Confining the equilibrium size of ³A₂″ in two electrons on five charges 1/2 (trigonal bipyramid)

Two electrons move in the continuum around fixed point charges: X(1) and X(2) are the poles of a trigonal bipyramid with every edge R, and X(3), X(4) and X(5) go round its equator. In atomic units Ĥ = h₁ + h₂ + 1/r₁₂ + C/R, with h = −∇²/2 − (1/2)/r_X(1) − (1/2)/r_X(2) − (1/2)/r_X(3) − (1/2)/r_X(4) − (1/2)/r_X(5). Here C/R is the centres' exact repulsion, so C is 9·(1/4)/1 + (1/4)/1.633 ≈ 2.403. The point group is D3h, with X(1) at (0, 0, 0.82)R and X(3) at (0.58, 0, 0)R and the others placed by symmetry. E(R) is the lowest level in ³A₂″ (transforming like z). Where is its minimum, with the shape held fixed?

Bounds are rounded outwards (lower ones down, upper ones up), C is rounded down in the bound for small R, and each chord's constant term comes from its rounded slope. Gaps and percentages come from the printed numbers, and the gaps are rounded up.

At each size, h is replaced by certified lower bounds on its levels, and 1/r₁₂ by the smaller (Q r₁₂ Q)⁻¹ on a set Q of orbital pairs. That is Bazley's lower bound on E, and it also gives a ρ below the next level. A normalized ψ of K correlated Gaussians gives the upper bound λ, with residual r = (Ĥ − λ)ψ. For a shift c that makes Ĥ + c positive, (Ĥ − E)(Ĥ − ρ)/(Ĥ + c) ≥ 0. This weighted form of Temple's inequality puts E within the gap μ(ρ + c)/(ρ − λ) of λ, for a certified μ ≥ ⟨r|(Ĥ + c)⁻¹|r⟩, rounded up far enough to cover the rounding of λ. An uncertified scan with a small basis locates the well and guides the choice of sizes. At R = 3.4, where ρ = −0.256 and c = 1.464:

K | λ | weighted gap
8 | −0.4476 | 0.00255·1.208/0.1916 ≤ 0.0161
16 | −0.44858 | 0.000455·1.208/0.19258 ≤ 0.00286
32 | −0.448749 | 6.78×10⁻⁵·1.208/0.192749 ≤ 0.000425
64 | −0.4487737 | 7.27×10⁻⁶·1.208/0.1927737 ≤ 0.0000456
128 | −0.44877609 | 1.04×10⁻⁶·1.208/0.19277609 ≤ 0.00000652

The well's lowest upper bound is U = −0.44877609, at R = 3.4. Other sizes, each with its own c, can do with fewer Gaussians where they lie well above that:

R | Bazley | ρ | K | λ | weighted gap | best lower bound L | seconds
1.8 | −0.3092 | −0.090 | 8 | −0.3039 | 0.00434·1.965/0.2139 ≤ 0.0399 | −0.3092 | 19
2.95 | −0.4478 | −0.241 | 32 | −0.443595 | 7.13×10⁻⁵·1.355/0.202595 ≤ 0.000477 | −0.444072 | 27
3.3 | −0.4521 | −0.253 | 128 | −0.44858199 | 1.10×10⁻⁶·1.229/0.19558199 ≤ 0.00000692 | −0.44858891 | 140
3.37 | −0.4521 | −0.255 | 128 | −0.44876367 | 1.34×10⁻⁶·1.222/0.19376367 ≤ 0.00000846 | −0.44877213 | 120
3.4 | −0.4520 | −0.256 | 128 | −0.44877609 | 1.04×10⁻⁶·1.208/0.19277609 ≤ 0.00000652 | −0.44878261 | 120
3.42 | −0.4521 | −0.256 | 128 | −0.44876370 | 1.04×10⁻⁶·1.212/0.19276370 ≤ 0.00000654 | −0.44877024 | 130
3.5 | −0.4517 | −0.258 | 128 | −0.44855945 | 1.13×10⁻⁶·1.186/0.19055945 ≤ 0.00000704 | −0.44856649 | 130
3.9 | −0.4471 | −0.264 | 32 | −0.444581 | 6.78×10⁻⁵·1.11/0.180581 ≤ 0.000417 | −0.444998 | 25
6.3 | −0.3913 | −0.279 | 8 | −0.3891 | 0.00249·0.76/0.1101 ≤ 0.0172 | −0.3913 | 18
13 | −0.3012 | −0.288 | 8 | −0.2995 | 0.00150·0.888/0.0115 ≤ 0.1159 | −0.3012 | 31
27 | −0.2803 | −0.281 | 8 | −0.2721 | no bound | −0.2803 | 26

Scaling lengths by R turns R²Ĥ into a kinetic energy plus R times a fixed potential, so R²E is concave and lies above its chords. Between sizes a and b, R²(E − U) is therefore at least its own chord less |U|(R − a)(b − R). Give each size with L > U the reach w = R√((L − U)/|U|), rounded down. By Cauchy–Schwarz, E stays above U between two sizes whose reaches add up to more than the step between them:

R | L − U | w | w + next w, against the step
1.8 | 0.13957609 | 1 | 1.302 > 1.15
2.95 | 0.00470409 | 0.302 | 0.3693 > 0.35
3.3 | 0.00018718 | 0.0673 | 0.0773 > 0.07
3.37 | 0.00000396 | 0.01 | —
3.4 | −0.00000652 | no reach | —
3.42 | 0.00000585 | 0.0123 | 0.0879 > 0.08
3.5 | 0.00020960 | 0.0756 | 0.4326 > 0.4
3.9 | 0.00377809 | 0.357 | 2.607 > 2.4
6.3 | 0.05747609 | 2.25 | 9.7 > 6.7
13 | 0.14757609 | 7.45 | 23.95 > 14
27 | 0.16847609 | 16.5 | —

For small R, uniting the centres and dropping the electrons' repulsion (1s 2s, charge 5/2) gives E ≥ −3.90625 + 2.403/R, which is at least 0.09 up to R = 0.6. Its reach there is 0.657, and 1.657 > 1.2 joins it to R = 1.8. For large R, the lowest level of h is above −0.1993 at R = 27 and never falls on stretching (Lieb and Simon), so from there on E ≥ −0.3986 > U. Over all R, then, E is lowest between R = 3.37 and 3.42 (±0.74%). The chords there, rounded down to R²E ≥ 5.15564013 − 3.04222562R and 5.19384784 − 3.05346318R, keep E above −0.4487870 and −0.4487828, so that minimum is in [−0.4487870, −0.44877609]. The minimum is between 0.19877609 and 0.1987870 below separated centres with one 1s electron on a charge 1/2 and one 1s electron on another charge 1/2 (−1/8 − 1/8 = −0.25), a depth known to ±0.0027%. Other ways of breaking up, or of changing shape, may lie lower. Bazley's bounds alone first exceed U at R = 2.95 and 3.9, going outwards.